The magnetization curve of the spin-(½, 3/2, ½, ½) Heisenberg chain of linked squares

Each cell n ∈ ℤ has spins aₙ, bₙ, cₙ and dₙ of lengths ½, 3/2, ½ and ½ (ħ = 1), and

H = H₀ − h Sᶻ_total, with H₀ = Σₙ [aₙ·bₙ + aₙ·cₙ + bₙ·dₙ + cₙ·dₙ + 0.5 dₙ·aₙ₊₁].

Bound M, the ground state's Sᶻ per cell, for h ≥ 0.

Bounds on energies, M and h are rounded outwards (lower ones down, upper ones up). Widths come from the printed bounds.

Let e(h) be the ground-state energy per cell. At h = 1.2, the translates of

K = a₂·b₂ + a₂·c₂ + b₂·d₂ + c₂·d₂ + 0.25 d₁·a₂ + 0.25 d₂·a₃ − 1.25 aᶻ₂ + 0.05 aᶻ₃ − 1.2 bᶻ₂ − 1.2 cᶻ₂ − 1.2 dᶻ₂

add up to H. The lowest sectors of K begin at −4.161 for total Sᶻ = 0 (30 states), −4.230 for 1 (26), −4.2514 for 2 (16) and −3.349 for 3 (6). So e(1.2) ≥ −4.252.

Below, L ≤ e comes in the same way from clusters of up to ten spins, with optimized weights. These are separate certificates, which are not printed, and L(1.2) = −4.1847 improves on the bound from K. A matrix-product state with ⟨H₀⟩ ≤ ε and magnetization m (both rounded safely) gives e ≤ U = ε − hm, rounded up. Reversing all spins shows that M ≥ 0 for h > 0. A ground state at h is a trial state at h′, so (h′ − h)M ≤ U(h) − L(h′), and the best h′ on each side gives the last column. A cluster certificate proves M = 3 for h > 3.351.

h | ε | m | U | L | proved M
0 | −3.0576 | 0 | −3.0576 | −3.071 | within ±0.76
0.3 | −2.9831 | 1 | −3.2831 | −3.2844 | 0.70 to 1.01
0.6 | −2.9831 | 1 | −3.5831 | −3.58379 | 0.9956 to 1.0027
0.9 | −2.9831 | 1 | −3.8831 | −3.88389 | 0.9978 to 1.0054
1.2 | −2.9831 | 1 | −4.1831 | −4.1847 | 0.998 to 1.014
1.5 | −2.9831 | 1 | −4.4831 | −4.4872 | 0.99 to 1.17
1.8 | −2.3711 | 1.3568 | −4.8133 | −4.833 | 1.08 to 1.60
2.1 | −1.7687 | 1.6675 | −5.2704 | −5.293 | 1.45 to 1.88
2.4 | −1.0182 | 2 | −5.8182 | −5.833 | 1.75 to 2.03
2.7 | −1.0182 | 2 | −6.4182 | −6.4271 | 1.95 to 2.15
3 | −0.2232 | 2.2738 | −7.0446 | −7.063 | 2.05 to 2.50
3.3 | 1.1802 | 2.7166 | −7.7845 | −7.7936 | 2.40 to 2.97
3.6 | 2.125 | 3 | −8.675 | −8.675 | 3

The trial energy −2.9831 − h exceeds L(0.3) by at most 0.0013 and L(1.5) by at most 0.0041, so 1 − 0.0013/(h − 0.3) ≤ M ≤ 1 + 0.0041/(1.5 − h) in between. For 0.6 ≤ h ≤ 1.2, this keeps M within 0.995 to 1.014, where 1 is 1/3 of saturation. The trial state at h = 0.3 has, averaged over n, ⟨aᶻₙ⟩ = −0.219, ⟨bᶻₙ⟩ = 1.078, ⟨cᶻₙ⟩ = 0.359, ⟨dᶻₙ⟩ = −0.219, ⟨aₙ·bₙ⟩ = −1.119, ⟨aₙ·cₙ⟩ = −0.373, ⟨bₙ·dₙ⟩ = −1.119, ⟨cₙ·dₙ⟩ = −0.373 and ⟨dₙ·aₙ₊₁⟩ = 0.002.

The trial energy −1.0182 − 2h exceeds L(2.4) by at most 0.0148 and L(2.7) by at most 0.0089, so 2 − 0.0148/(h − 2.4) ≤ M ≤ 2 + 0.0089/(2.7 − h) in between. For 2.475 ≤ h ≤ 2.625, this keeps M within 1.80 to 2.12, where 2 is 2/3 of saturation. The trial state at h = 2.4 has, averaged over n, ⟨aᶻₙ⟩ = 0.153, ⟨bᶻₙ⟩ = 1.271, ⟨cᶻₙ⟩ = 0.424, ⟨dᶻₙ⟩ = 0.153, ⟨aₙ·bₙ⟩ = −0.360, ⟨aₙ·cₙ⟩ = −0.120, ⟨bₙ·dₙ⟩ = −0.360, ⟨cₙ·dₙ⟩ = −0.120 and ⟨dₙ·aₙ₊₁⟩ = −0.116.

At h = 0.9, the rows 0.3 and 1.2 give (−3.2844 + 3.8831)/0.6 ≤ M ≤ (−3.8831 + 4.1847)/0.3. That interval depends on the cluster (a run of sites in the order a₁, b₁, c₁, d₁, a₂, …) as follows. The row d₁…a₃ beats the −4.252 of K on the same cluster, because K has simple weights in place of the optimal ones.

best of up to three clusters of each length, by the sum of both L | L(0.3) | L(1.2) | M(0.9) | width, as a part of saturation | time
a₁…a₂ | −3.308 | −4.201 | 0.95 to 1.06 | 3.7% | 0.08 s
d₁…a₃ | −3.295 | −4.1912 | 0.980 to 1.027 | 1.6% | 0.2 s
a₁…c₂ | −3.2868 | −4.195 | 0.993 to 1.040 | 1.6% | 0.3 s
a₁…d₂ | −3.2867 | −4.1882 | 0.994 to 1.017 | 0.77% | 0.7 s
a₁…a₃ | −3.2848 | −4.1854 | 0.997 to 1.008 | 0.37% | 1 s
first table (up to 10 spins) | −3.2844 | −4.1847 | 0.9978 to 1.0054 | 0.25% | 3 s

The rounded table can't prove an exactly flat plateau, but it limits how wide one can be. A state of magnetization M has ⟨H₀⟩ ≥ L + hM for every row of the first table. To be a ground state it must lie at or below every trial energy, which is possible only between the fields listed here for chosen values of M.

M | ⟨H₀⟩ ≥ | lowest h | highest h
0 | −3.071 | 0 | (−2.9831 + 3.071)/1 ≤ 0.09
1 | −2.98379 | (−2.98379 + 3.0576)/1 ≥ 0.07 | (−2.3711 + 2.98379)/(1.3568 − 1) ≤ 1.72
2 | −1.0271 | (−1.0271 + 1.7687)/(2 − 1.6675) ≥ 2.23 | (−0.2232 + 1.0271)/(2.2738 − 2) ≤ 2.94